Building the Kantorovich potential of three electrons on 6 sites of a honeycomb lattice

A finite lattice model has three electrons, at most one per site. Along two unit vectors at 60°, the sites are A (2,0), B (0,1), C (1,1), D (3,1), E (1,2), F (2,2):

     A
  B C   D
     E F

The Coulomb pair energy 100/r is rounded to w = 100, 58, 50, 38, 33 at squared distances r² = 1, 3, 4, 7, 9. The mean occupations are ρ = A 0.6, B 0.6, C 0.8, D 0.4, E 0.4, F 0.2. A plan is a mixture of configurations (lists of occupied sites) with these means, and V is the least mean repulsion of any plan. No quantum state with these occupations has less.

The pair energies are
   B   C  D   E   F
A 58 100 58  58  50
B    100 33  58  38
C        50 100  58
D            58 100
E               100

Given any potential u on the sites, call a configuration's repulsion minus its sum of u its net energy. If c is the lowest of the 20 net energies, averaging gives V ≥ c + Σ u_i ρ_i. Start from the Hartree potential Σ_{j≠i} w_ij ρ_j, rounded: u = A 171, B 159, C 192, D 138, E 193, F 179. The lowest is ABF, with c = 146 − 171 − 159 − 179 = −363, so V ≥ −363 + 519.8 = 156.8.

If every lowest configuration has at most k electrons in a set S, but ρ(S) > k, raising u on S by δ gains δ(ρ(S) − k), until a fuller configuration ties. Each step scans many sets for an S with a large gain. It lists the configurations that are lowest, then one that ties with them soonest and its present net energy. A site written twice counts double, and is raised by 2δ.
1. S = CD has ρ = 1.2 but gets none from ABF. BDE has 1 there, at 149 − 159 − 138 − 193 = −341, so δ = 22. Now u = (171, 159, 214, 160, 193, 179), c = −363, V ≥ 183.2.
2. S = ABCE has ρ = 2.4 but gets 2 from ABF, BDE. ABE has 3 there, at 174 − 171 − 159 − 193 = −349, so δ = 14. Now u = (185, 173, 228, 160, 207, 179), c = −391, V ≥ 188.8.
3. S = ABCD has ρ = 2.4 but gets 2 from ABE, ABF, BDE. BCD has 3 there, at 183 − 173 − 228 − 160 = −378, so δ = 13. Now u = (198, 186, 241, 173, 207, 179), c = −417, V ≥ 194.
4. S = AC has ρ = 1.4 but gets at most 1 from ABE, ABF, BCD, BDE. ACF has 2 there, at 208 − 198 − 241 − 179 = −410, so δ = 7. Now u = (205, 186, 248, 173, 207, 179), c = −424, V ≥ 196.8.
5. S = CE has ρ = 1.2 but gets at most 1 from ABE, ABF, ACF, BCD. CDE has 2 there, at 208 − 248 − 173 − 207 = −420, so δ = 4. Now u = (205, 186, 252, 173, 211, 179), c = −428, V ≥ 197.6.
6. S = ABCCE has ρ = 3.2 but gets 3 from ABE, ACF, BCD, CDE. ACE has 4 there, at 258 − 205 − 252 − 211 = −410, so δ = 18. Now u = (223, 204, 288, 173, 229, 179), c = −482, V ≥ 201.2.

The lowest configurations can now be mixed into ρ, and such a plan attains the bound:
probability | configuration | repulsion | sum of u
0.4 | BCD | 100 + 33 + 50 = 183 | 665
0.2 | ABE | 58 + 58 + 58 = 174 | 656
0.2 | ACE | 100 + 58 + 100 = 258 | 740
0.2 | ACF | 100 + 50 + 58 = 208 | 690
Hence V = 0.4·183 + 0.2·174 + 0.2·258 + 0.2·208 = 201.2, which is 58.48 below the mean field, Σ_{i<j} w_ij ρ_i ρ_j = 259.68. Relative to that 58.48, the gap was 76% initially, 31% after step 1, 12% after step 3 and 6.2% after step 5.

A state with this density exceeds V by its mean net energy above c. The next configurations are ACD (6 above), BCF (7 above), BCE (19 above), ABF (22 above), ABC (25 above) and BDE (25 above). So any state with this density, quantum or classical, whose repulsion is at most 201.8 has at least 90% of its probability on the five lowest ones.